Slowest relaxation of a stirred mixture of 4 species

N particles react by
2A ⇌ A + D, k = 1 forward, 1 back
A + B ⇌ 2B, k = 3 forward, 2 back
A + B ⇌ 2C, k = 1 forward, 6 back
A + D ⇌ C + D, k = 1 forward, 2 back
A + D ⇌ 2D, k = 1 forward, 1 back
2C ⇌ C + D, k = 2 forward, 1 back
at rates k·nn′/N, or k·n(n − 1)/N for like reactants. Bound the master equation's least nonzero decay rate Δ, over all compositions, as N → ∞.

All bounds are rounded outwards (lower ones down, upper ones up). The percentage width comes from the printed bounds.

Write dp/dt = −Hp/N. Detailed balance holds at A:B:C:D = 2:3:1:2, so H is similar to a sum of positive terms hᵢⱼ, one for each pair of particles. Two particles: H = [[2,0,−1,0,0,0,0], [0,4,0,−4,−12,0,0], [−2,0,3,0,0,−2,−2], [0,−3,0,4,0,0,0], [0,−1,0,0,16,−1,0], [0,0,−1,0,−4,3,0], [0,0,−1,0,0,0,2]] on AA,AB,AD,BB,CC,CD,DD; and H = 0 on any other pair. So a pair term has norm at most 17.256.

Upper bounds. The fractions obey a′ = −a² − 4ab − ad + 2b² + 6c² + 2cd + d², b′ = 2ab − 2b² + 6c², c′ = 2ab + ad − 14c² − cd, d′ = a² + 2c² − cd − d². Near an equilibrium, linear observables are eigenfunctions up to an error of order 1/√N, so each nonzero eigenvalue x of the linearized dynamics is at least Δ. Its matrix is minus the Jacobian. For example, by composition A:B:C:D,
2:3:1:2 has [[18,−4,−16,−4], [−6,8,−12,0], [−8,−4,30,−1], [−4,0,−2,5]]/8, x(32x³ − 244x² + 493x − 236) = 0, so Δ ≤ 0.6975.

Lower bounds. H² sums products of pair terms that coincide (≥ 0), share one particle (T) or are disjoint (R ≥ 0). If T + tR ≥ κH for n particles and some fixed t, averaging over the n-subsets of N particles gives T + tR(n − 3)/(N − 3) ≥ κH(N − 2)/(n − 2). For large N the left side is at most H², so Δ ≥ κ/(n − 2).

Lower bounds on Δ as n grows. Knabe's version uses only the n-particle gap ε and the pair term's norm, and the other columns are κ/(n − 2):
n | largest matrix | gap ε of H ≥ | Knabe (ε − 17.256)/(n − 2) | t = 0 | t = 1 | t = 100 | seconds
3 | 20 | 0.146 | none | fails (≈ −4.1) | fails (≈ −4.1) | fails (≈ −4.1) | 0.02
4 | 35 | 0.7825 | none | fails (≈ −1.8) | fails (≈ −1.4) | fails (≈ −0.94) | 0.02
5 | 56 | 1.317 | none | fails (≈ −1.1) | fails (≈ −0.57) | 0.625 | 0.03
7 | 120 | 2.625 | none | fails (≈ −0.55) | fails (≈ −0.022) | 0.676 | 0.06
10 | 286 | 5.137 | none | fails (≈ −0.20) | 0.248 | 0.6880 | 0.4

So 0.6880 ≤ Δ ≤ 0.6975, a width of 1.4% of the upper bound. A worst state (uncertified) at n = 10, t = 100 has mean composition 23:37:11:29%, against 25.0:37.5:12.5:25.0% for the best equilibrium above.